A donor with three different masses

The masses along x, y and z are 1, 2.5 and 4. In effective atomic units H = ½p_x² + 0.2p_y² + 0.125p_z² − 1/r. Enclose E, the lowest level with odd parity under x → −x, even parity under y → −y and odd parity under z → −z, in the 3D continuum.

Bounds are rounded outwards (lower ones down, upper ones up), and each ε up to which W ≥ 0 is proved is rounded down. Gaps and percentages come from the printed numbers.

Lowering every inverse mass to 0.25 leaves a Coulomb level with n = 3, so E ≥ −1/(2·0.25·3²) ≥ −0.2223. The kinetic energy contains 0.125(p_x² + p_y² + p_z²), 0.075(p_x² + p_y²) and 0.3p_x². Each can take part of the charge, as a Coulomb problem in 3, 2 and 1 dimensions with n ≥ 3, 3/2 and 1. Shares in the ratio 2.25 : 0.3375 : 0.6 give E ≥ −1/6.375 ≥ −0.1569. From above, the trial function r² e^(−λr) with nℓ, abs(m) = 3d, 1 has ⟨H⟩ = (83/280)λ² − (1/3)λ, and λ = 0.56 gives E ≤ −0.0937.

To prove E ≥ ε, show that H − ε has no negative eigenvalue. For a share t of the kinetic energy, write H − ε = [t(p² + λ²)/2 − 1/r] + W. The bracket is diagonal in the Sturmians, which are Coulomb functions with the common exponent λ and ⟨1/r⟩ = 1. Its entries are tλn − 1, with n = radial nodes + ℓ + 1, so only the first few are negative. W is a sum of squares ‖Xψ‖². Projecting each Xψ on a few Sturmians can only lower it, and leaves a finite matrix (Bazley–Fox).

Take t = 0.25, λ = 0.96 and ε = −0.1153, so that W = 0.375p_x² + 0.075p_y² + 0.0001. Drop the last term, which is positive. Let c₁ to c₈ be ψ's coefficients on (nℓ, abs(m)) = (3d, 1), (4d, 1), (5d, 1), (5g, 3), (5g, 1), (6d, 1), (6g, 3), (6g, 1). The bracket is nonnegative on all others, and on these it gives
  −0.28c₁² − 0.04c₂² + 0.2c₃² + 0.2c₄² + 0.2c₅² + 0.44c₆² + 0.44c₇² + 0.44c₈².
Projected on n ≤ 5, the term in p_x² adds
  0.4560(c₁ + (17√6/114)c₂ − 0.1149c₃ − (25√2/76)c₄ + 0.5275c₅ − (2√14/133)c₆ − (5√5/76)c₇ + 0.1668c₈)²
  + 0.4832(c₂ + (9√14/119)c₃ + (√3/102)c₄ − (√21/238)c₅ − (4√21/119)c₆ − (5√30/68)c₇ + 0.4567c₈)²
  + 0.3267(c₃ + (√42/108)c₄ − (√6/36)c₅ + (√6/4)c₆ + (√105/54)c₇ − (√15/18)c₈)²
  + 0.2000(c₄ + (√10/10)c₇)²
  + 0.2000(c₅ + (√10/10)c₈)²
  + 0.1800(c₆)²
  + 0.1800(c₇)²
  + 0.1800(c₈)².
The term in p_y² adds
  0.03000(c₁ + (2√6/15)c₂ − (√21/21)c₃ + √2 c₄ + (√14/7)c₅ − (√14/35)c₆ + (√5/5)c₇ + (√35/35)c₈)²
  + 0.02880(c₂ − (√21/14)c₆ + (√30/4)c₇ + (√210/28)c₈)².
The sum has the diagonal 0.206, 0.536, 0.573, 0.560, 0.537, 0.759, 0.800, 0.777. Eliminating c₈ down to c₁ gives the pivots 0.777, 0.789, 0.746, 0.522, 0.530, 0.523, 0.372, 0.012. With no negative pivots, E ≥ −0.1153.

Now every square is projected on n ≤ N + 1 and ℓ ≤ max ℓ + 1. The upper bound is Rayleigh–Ritz's on n ≤ N, with its own λ, and both are checked in interval arithmetic.
N | max ℓ | functions | λ | t | lower | upper | gap/binding | seconds, given λ
3 | 2 | 1 | 0.95 | 0.25 | −0.1152 | −0.093 | 0.21 | 0.03
4 | 3 | 2 | 0.85 | 0.24 | −0.1134 | −0.093 | 0.19 | 0.03
5 | 4 | 5 | 0.9 | 0.25 | −0.1067 | −0.1039 | 0.027 | 0.03
7 | 6 | 14 | 0.9 | 0.25 | −0.10578 | −0.10540 | 0.0036 | 0.03
9 | 8 | 30 | 1 | 0.21 | −0.105662 | −0.105616 | 4.4e-4 | 0.03
12 | 11 | 70 | 1 | 0.21 | −0.1056467 | −0.1056408 | 5.6e-5 | 0.05
16 | 12 | 154 | 1.2 | 0.14 | −0.10564416 | −0.10564379 | 3.5e-6 | 0.07
22 | 14 | 336 | 1.5 | 0.093 | −0.105643996 | −0.105643971 | 2.4e-7 | 0.2
The binding energy obeys 0.105643971 ≤ −E ≤ 0.105643996, and relative gaps use its lower end. The earlier lower bounds fall short of the best upper one by 110% (heaviest mass), 49% (split charge) and 9.1% (the worked projection).

At N = 12 and ε = −0.1056467, W = 0.395p_x² + 0.095p_y² + 0.02p_z² + 0.0006467. Without the term in p_x², the bound is −0.23; without p_y², the bound is −0.1139; without p_z², the bound is −0.1116.

Keeping only the lowest angular momenta, at N = 12 and the same λ, with t searched afresh:
max ℓ | its weight in ψ at N = 22 (uncertified) | lower | upper
2 | 0.8816 | −0.1138 | −0.093
4 | 0.1081 | −0.10660 | −0.1040
6 | 0.0095 | −0.105729 | −0.10546
8 | 7.7e-4 | −0.1056528 | −0.105626

At N = 12 and λ = 1, a small t leaves more Sturmians with tλn < 1, and a large t makes W ≥ 0 fail sooner:
t | 1/(tλ) | W ≥ 0 is proved up to ε = | lower
0.02 | 50.0 | −0.0100 | none found
0.05 | 20.0 | −0.0250 | none found
0.1 | 10.0 | −0.0500 | −0.1056487
0.21 | 4.76 | −0.1050 | −0.1056467
0.23 | 4.35 | −0.1150 | −0.11501

The best Ritz function's moments (uncertified), with the first trial's in brackets, are ⟨1/r⟩ ≈ 0.211 (0.187), ⟨x²⟩ ≈ 22.5 (19.1), ⟨y²⟩ ≈ 4.15 (6.38), ⟨z²⟩ ≈ 9.27 (19.1), ⟨p_x²⟩ ≈ 0.117 (0.134), ⟨p_y²⟩ ≈ 0.0681 (0.0448) and ⟨p_z²⟩ ≈ 0.270 (0.134).

Other levels, bounded the same way:
sector | level | lower | upper | level − E ≥ | ≤
even in x, even in y, even in z | 1 | −1.02811 | −1.02799 | −0.92247 | −0.92234
even in x, even in y, odd in z | 1 | −0.32664 | −0.32663 | −0.22100 | −0.22098
even in x, odd in y, even in z | 1 | −0.27527 | −0.27526 | −0.16963 | −0.16961

The sector's lowest level of H + gp_z² is concave in g, and its slope is the mean ⟨p_z²⟩. So the chords between lower bounds at ±g and E ≤ −0.105643971 enclose that mean.
g | lower at g | lower at −g | mean ≥ | ≤
0.04 | −0.096345549 | −0.118757691 | 0.232 | 0.328
0.004 | −0.104580906 | −0.106743416 | 0.2657 | 0.2749
0.0004 | −0.105536089 | −0.105752265 | 0.2697 | 0.2708